Moment bounds for a linear bridge between two t₂g³ ions

The cluster has eight orbitals and 10 electrons, with model parameters in eV:
- ions A and B: orbitals xz, yz and xy at ε = −7.8; U = 5, J = 0.8
- ligand L: orbitals x and y at ε = −8; U = 4, J = 0.8
Each atom has Σ εᵢnᵢ + U Σ nᵢ↑nᵢ↓, plus Kanamori's (U − 5J/2)nᵢnⱼ − 2J Sᵢ·Sⱼ + J(c†ᵢ↑c†ᵢ↓cⱼ↓cⱼ↑ + h.c.) for each pair of its orbitals. The hopping −t Σσ (c†ᵢσ cⱼσ + h.c.) has t = 0.5 for A(xz)–L(x), A(yz)–L(y), B(xz)–L(x) and B(yz)–L(y).

E(S) is this finite model's lowest energy with total spin S, measured from −47.2 eV, the rounded minimum without hopping. Do high-degree operators on single atoms or bilinears between atoms give the better lower bound?

Bounds are rounded outwards (lower ones down, upper ones up). Gaps and percentages come from the printed numbers, and those marked ≤ are rounded up.

Writing n(s) for n electrons with spin s, the interacting atoms have these lowest energies at and near their fillings:
- A and B: 2(0) at −11.4; 2(1) at −13; 3(1/2) at −13.2; 3(3/2) at −15.6; 4(0) at −10; 4(1) at −11.6
- L: 2(0) at −12.8; 2(1) at −14.4; 3(1/2) at −16; 4(0) at −16

Without hopping, a lowest state has 3(3/2) on A, 4(0) on L and 3(3/2) on B, at −15.6 − 16 − 15.6. With it, numerical eigenvectors give E(0) ≤ −0.24671, E(1) ≤ −0.24575, E(2) ≤ −0.24384 and E(3) ≤ −0.2409. For certified lower bounds we minimize ⟨H⟩ over symmetric moments that make ⟨X†Y⟩ positive semidefinite for X and Y in one list for the whole cluster, in a state annihilated by Σnᵢ − 10, by the total Sᶻ − S and S⁺, and by operators that lead to an impossible sector. The list always has 1, c, c† and the bilinears within each atom.

One route adds the bilinears between atoms, which gives the D, Q and G conditions. The other makes each interacting atom's density matrix positive, and adds the spin-½ parts of its cubic operators c†cc and quintic ones c†c†ccc, with adjoints, in which just one orbital, a hopping one, appears an odd number of times. For example, with A's orbitals numbered in order, the commutator of c₁↑ with that atom's energy is −7.8c₁↑ + 5n₁↓c₁↑ + 2.6n₂↑c₁↑ + 3.4n₂↓c₁↑ − 0.8S⁻₂c₁↓ + 0.8c†₁↓c₂↓c₂↑ + 2.6n₃↑c₁↑ + 3.4n₃↓c₁↑ − 0.8S⁻₃c₁↓ + 0.8c†₁↓c₃↓c₃↑. Spin dressing adds Sᶻc↑ + S⁻c↓, with an ion's spin and another atom's hopping electron.

constraints | moments for each S | seconds | E(0) ≥ | E(1) ≥ | E(2) ≥ | gap/|E(0)|
atomic density matrices | 71, 135, 135 | 0.6 | −0.486 | −0.417 | −0.3288 | 97%
those + cubic | 145, 283, 283 | 1.7 | −0.2523 | −0.2518 | −0.2495 | 2.3%
those + cubic + quintic | 690, 1373, 1373 | 22 | −0.2512 | −0.2508 | −0.2483 | 1.8%
DQG | 95, 208, 208 | 0.9 | −0.2487 | −0.2472 | −0.24419 | 0.81%
DQG + atomic density matrices | 116, 249, 249 | 1.8 | −0.2487 | −0.2472 | −0.24419 | 0.81%
both routes | 717, 1451, 1451 | 22 | −0.24761 | −0.2469 | −0.24414 | 0.36%
both + spin dressing | 809, 1659, 1659 | 33 | −0.24714 | −0.24626 | −0.24408 | 0.17%

For the singlet, which hopping takes down to −0.247 eV, the atomic route leaves 2.3 times the gap that DQG does. The trial states put the triplet 0.96 meV above the singlet, and the table proves at least 0.45 meV. These are some uncertified optimal moments for S = 0, each rounded on its own, where a hop is Σσ (c†c + h.c.).

mean of | first row | with cubic | DQG | last row | trial state, symmetrized
electrons in A(xz) | 1.018 | 1.016 | 1.015 | 1.015 | 1.015
electrons in A(xy) | 1.021 | 1.000 | 1.000 | 1.000 | 1.000
electrons in L(x) | 1.943 | 1.969 | 1.970 | 1.970 | 1.971
spin squared on A | 3.650 | 3.693 | 3.696 | 3.697 | 3.698
hop A(xz)–L(x) | 0.471 | 0.254 | 0.247 | 0.244 | 0.244
spin product of A and B | −3.607 | −3.669 | −3.674 | −3.675 | −3.676

Scaling every hopping changes the comparison as follows.

S | factor | E(S) ≤ | with cubic | gap | DQG | gap
0 | 0.25 | −0.015611 | −0.015636 | 0.16% | −0.015622 | ≤0.08%
0 | 0.5 | −0.06228 | −0.06266 | 0.61% | −0.06243 | 0.24%
0 | 2 | −0.9544 | −1.0179 | 6.7% | −0.9764 | 2.3%
0 | 4 | −3.5092 | −3.831 | 9.2% | −3.647 | 3.9%
1 | 0.25 | −0.015607 | −0.015635 | ≤0.18% | −0.015617 | ≤0.07%
1 | 0.5 | −0.062221 | −0.06263 | 0.66% | −0.062322 | 0.16%
1 | 2 | −0.9424 | −1.0113 | 7.3% | −0.9584 | 1.7%
1 | 4 | −3.4073 | −3.780 | 11% | −3.509 | 3.0%
2 | 0.25 | −0.015599 | −0.015624 | 0.16% | −0.015602 | ≤0.02%
2 | 0.5 | −0.062092 | −0.06248 | 0.62% | −0.062118 | 0.042%
2 | 2 | −0.9181 | −0.9820 | 7.0% | −0.9218 | 0.40%
2 | 4 | −3.1777 | −3.544 | 12% | −3.1929 | 0.48%